Ground-state energy of a 2:1:1 mixture of point ions with Z = 2, 3 and 8 in 3 dimensions

Classical point ions of the species P, Q and R, with charges Z = 2, 3 and 8, fill space in the proportions 2:1:1. The pair energy is Z_i Z_j/r. A rigid background of charge density −1 neutralizes them, so a formula unit takes the volume 15. Bound E₀, the infimum of the energy per formula unit P₂QR over all periodic arrangements, with any cell.

Bounds are rounded outwards (lower ones down, upper ones up). Gaps and other differences come from the printed bounds.

Spread each charge over a ball of radius a. That can only lower the repulsions, and the smeared system's field energy is nonnegative. Undoing the self-energy and the change in the background's attraction leaves −3Z²/(5a) − 2πZa²/5 per particle (Onsager, Lieb and Narnhofer). With one radius for all, the best volume is ΣZ²/ΣZ = 81/15, so a = 1.088 and E₀ ≥ −66.99 (bounds use the unrounded a). It's better to let each cover just the background that it neutralizes, which gives −0.9Z²/a:
species | a | bound per particle | number
P | 0.78159 | −4.60598 | 2
Q | 0.89470 | −9.05332 | 1
R | 1.2407 | −46.42537 | 1
The sum is E₀ ≥ −64.691.

Neutral crystals can coexist as thick slabs, and their energies add. The table gives Ewald energies per particle. It has the pure crystals and the best compounds tried (overall or for this composition), whose free parameters are tuned within a range.
formula | structure type | if unmixed | change | value, at most
P | bcc | – | – | −4.58514
Q | bcc | – | – | −9.01236
R | bcc | – | – | −46.21538
PQ | CsCl | −6.79875 | −0.00077 | −6.79952
PQ₂ | MoSi₂ (c/a = 3.23) | −7.53662 | −0.00036 | −7.53698
P₂Q | MgCu₂ | −6.06088 | −0.0017 | −6.06253
P₂Q | MoSi₂ (c/a = 3.09) | −6.06088 | −8×10⁻⁵ | −6.06096
P₂R | AlB₂ (c/a = 1.06) | −18.46189 | −0.043 | −18.50485
P₂QR | Heusler | −16.09951 | 0.040 | −16.05958
P₅R | CaCu₅ (c/a = 0.72) | −11.52351 | −0.013 | −11.53692
P₁₃R | NaZn₁₃ | −7.55873 | −0.015 | −7.57391
The lowest combination with the right composition is Q + P₂R, with E ≤ −64.5269. Here P₂R is P6/mmm with a = 2.356 and c/a = 1.059, R at (0, 0, 0), P at (1/3, 2/3, 1/2). This state is 0.1641 above the better smearing bound. Overlaps account (from unrounded values) for 4.1% (P–P), 11.3% (P–R), 8.0% (Q–Q) and 0.9% (R–R), and field energy for the rest.

More generally, replace each pair energy by a smooth h_ij(r) that is no larger. If the matrix of Fourier transforms ĥ_ij(k) is positive semidefinite, the sum of h over all pairs and self-pairs is a sum of squares over k, so keeping k = 0 alone gives E₀ ≥ [Σ n_i n_j ∫(h_ij − v_ij)/15 − Σ n_i h_ii(0)]/2, where n = 2, 1, 1 and v_ij is the true pair energy. A semidefinite program takes h_ij as a Gaussian-smoothed pair energy plus a polynomial in r² times a Gaussian, and interval arithmetic verifies it. Its dual is the relaxed optimum, a set of neighbour shells (uncertified, and counted only above 0.02 neighbours) that no crystal need have. The uniform balls aren't among these functions, which is why a low degree can do worse. The table has the nearest shell of the pairs with R. Gaps are relative to the size of the upper bound.
method | R around P | R around Q | R around R | lower bound | gap | seconds (per Gaussian width)
one radius | – | – | – | −66.99 | 3.8% | –
own radii | – | – | – | −64.691 | 0.25% | –
degree 3 | 0.95 at 1.93 | – | 15.3 at 2.35 | −64.966 | 0.68% | 0.3
degree 7 | 5.16 at 1.88 | 3.17 at 1.98 | 6.29 at 2.32 | −64.632 | 0.16% | 0.8
degree 15 | 4.94 at 1.87 | 5.13 at 1.98 | 4.72 at 2.31 | −64.5993 | 0.11% | 1.1
degree 25 | 4.91 at 1.87 | 5.33 at 1.98 | 4.6 at 2.31 | −64.5982 | 0.11% | 2.7
So −64.5982 ≤ E₀ ≤ −64.5269. For comparison, Q has 8 Q around Q at 1.57; P₂R has 3 P around P at 1.36, 6 R around P at 1.85 and 6 R around R at 2.36.

Do the species mix? For one species with Z = 1 at density 1, the same method proves an energy ε of at least −1.448107 per particle. By scaling, a fully separated state, whatever its crystals, has E ≥ Σ n Z^(5/3) ε ≥ −64.5709, and the pure crystals above give E ≤ −64.3980. No trial state here is below −64.5709, so the bounds only show that mixing saves at most 0.2002 per formula unit.